Local-energy lower bounds in the M = 0⁻ sector of charges −2, −1, +4 with masses 1, 1, 2 in a plane

Particles 1, 2 and 3 have charges −2, −1, +4 and masses 1, 1, 2, and move in a continuous plane, with 1/r potentials. With ħ = 1,
H = p₁²/2 + p₂²/2 + p₃²/4 − 8/r₁ − 4/r₂ + 2/r₁₂,
where r₁ and r₂ are measured from particle 3 and p₃ = −p₁ − p₂.
The M = 0⁻ sector has angular momentum 0 and odd parity under reflection. It has no s orbitals, so its continuum starts at E∞ = −9.48148148…, the 2p energy of the pair (1, 3), whose reduced mass is 2/3. Bound the bottom E₁ of its spectrum from below without knowing any higher level, with gaps relative to the binding energy B = E∞ − E₁.

Bounds and the final range are rounded outwards (lower ends down, upper ends up). Gaps come from the printed numbers.

Barta's inequality. Every function of the sector is A times a function of r₁, r₂, r₁₂, with A = x₁y₂ − y₁x₂. Take φ = N exp(−S) with N = A, which needn't be normalizable. Writing ψ = φf gives ⟨H⟩ = ∫ |φ|² Σᵢ|∇ᵢf|²/(2mᵢ) + ⟨Hφ/φ⟩, so E₁ is at least the infimum of the local energy Hφ/φ = V + Σᵢ(ΔᵢS − |∇ᵢS|² + 2∇ᵢS·∇ᵢN/N)/(2mᵢ), as the kinetic energy annihilates N. The poles of the potential V cancel if S's slope in each distance is exactly that pair's reduced mass times its attraction, divided by ½ (in a plane) plus the order of N's zero where that pair meets, here (2/3) × 8/1.5, (2/3) × 4/1.5 and −0.5 × 2/1.5. That gives S₀ = (32/9)r₁ + (16/9)r₂ − (2/3)r₁₂ and, with θᵢ the angle at particle i,
Hφ/φ = −332/27 + (64/27) cos θ₁ + (32/27) cos θ₂ − (256/81) cos θ₃.
This is least on a straight line, since a stationary triangle would need all three cosines' coefficients to share a strict sign. With particle 1, 2 or 3 in the middle it is −1348/81, −1156/81 or −452/81, so E₁ ≥ −1348/81. Dropping the repulsion and p₃² gives −160/9, which is worse. From above, 140 Hylleraas terms give E₁ ≤ −10.2203, which sets the scale B ≈ 0.7388.

Cubic corrections. Take S = S₀ + P/(ℓ² + r₁² + r₂²) with ℓ = 0.9, where the cubic P leaves those slopes unchanged wherever two particles meet. Hφ/φ is concave in P, so the best P solves a convex problem. Its terms were dropped one at a time, always the one least missed on a sample of triangles. The table admits them in the reverse order, and gives the best bound so far:
term added | E₁ ≥ | gap/B
r₁₂² | −1348/81 | 8.7
r₂(r₁² − r₁₂²) | −14.75 | 6.1
r₁³ | −13.01 | 3.8
r₂³ | −12.71 | 3.4
[r₁r₂(r₁ + r₂ − r₁₂) + r₁₂(r₁² + r₂²)/2] | −12.67 | 3.3
r₁₂³ | −12.49 | 3.1
r₁(r₂² − r₁₂²) | −11.69 | 2.0
r₁² | −11.49 | 1.7
r₂² | −11.31 | 1.5
r₁₂(r₁² − r₂²) | −11.3 | 1.5
With all the terms, ℓ = 0.4 gives −11.39, ℓ = 2 gives −11.68 and ℓ = 5 gives −13.12.

Certificates. Clearing denominators turns Hφ/φ − E into a polynomial of degree 11, and its Bernstein coefficients are checked to be nonnegative on boxes of size and shape that cover all triangles, however large. With P's coefficients rounded, which can cost a little,
P = 0.65r₁₂² − 0.57r₂(r₁² − r₁₂²) proves E₁ ≥ −14.76;
P = 0.56r₁₂² − 0.6r₁³ − 0.22r₂³ − 0.34r₂(r₁² − r₁₂²) proves E₁ ≥ −12.74;
P = 0.604r₁² + 0.494r₂² + 0.36r₁₂² − 1.14r₁³ − 0.737r₂³ − 0.383r₁₂³ − 0.621r₁(r₂² − r₁₂²) − 0.842r₂(r₁² − r₁₂²) + 0.777[r₁r₂(r₁ + r₂ − r₁₂) + r₁₂(r₁² + r₂²)/2] proves E₁ ≥ −11.31. On a few triangles, the local energy of S₀ compares as follows with that for the last P, whose three parts use the unrounded slopes:
r₁, r₂, r₁₂ | Hφ/φ for S₀ | S's three slopes | V | terms linear in S | quadratic term | Hφ/φ
0.3, 0.6, 0.6 | −11.5 | 3.55, 1.73, 0.0342 | −30.00 | 32.56 | −12.54 | −9.98
0.3, 0.6, 0.9 | −5.6 | 3.61, 1.87, 0.125 | −31.111 | 33.665 | −9.707 | −7.153
0.6, 0.3, 0.3 | −14.3 | 3.18, 1.85, −0.252 | −20.0 | 23.1 | −12.8 | −9.7
0.6, 0.9, 1.2 | −8.8 | 3.21, 1.50, 0.322 | −16.1 | 15.0 | −10.0 | −11.1
0.6, 3, 3 | −11.2 | 3.49, 0.823, 0.459 | −14.0 | 13.9 | −10.5 | −10.6
0.9, 1.2, 1.5 | −9.9 | 2.93, 1.35, 0.391 | −10.89 | 9.41 | −9.06 | −10.54
1.5, 0.6, 1.2 | −12.5 | 2.37, 1.88, 0.202 | −10.3 | 10.9 | −8.7 | −8.1
1.8, 2.4, 3 | −9.9 | 2.71, 1.22, 0.433 | −5.44 | 4.29 | −7.95 | −9.10

What holds the cubic bound down at ℓ = 0.9. The dual optimum (uncertified) is a distribution over the triangles where Hφ/φ is least. Each row merges nearby triangles and shows the heaviest:
weight | r₁, r₂, r₁₂
63% | 0.54, 1.16, 1.38
14% | 0.402, 0.402, ≈ 0 (flat)
9% | infinitely large, as ≈ 0 : 1.00 : 1.00 (flat)
9% | infinitely large, as 1.00 : 1.00 : ≈ 0 (flat)
3% | ≈ 0, 0.939, 0.939 (flat)
2% | 0.732, ≈ 0, 0.732 (flat)
< 1% | all others

Higher degrees. Take S = S₀ + P/(ℓ² + r₁² + r₂²)ⁿ, with P of degree 2n + 1 and ℓ from a coarse scan:
n | coefficients | ℓ | E₁ ≥ | gap/B | seconds
1 | 10 | 0.9 | −11.3 | 1.5 | 1
2 | 40 | 0.9 | −10.3186 | 0.13 | 4
3 | 98 | 0.6 | −10.2344 | 0.019 | 40
So −10.2344 ≤ E₁ ≤ −10.2203. The binding energy lies between 0.7388 and 0.7530.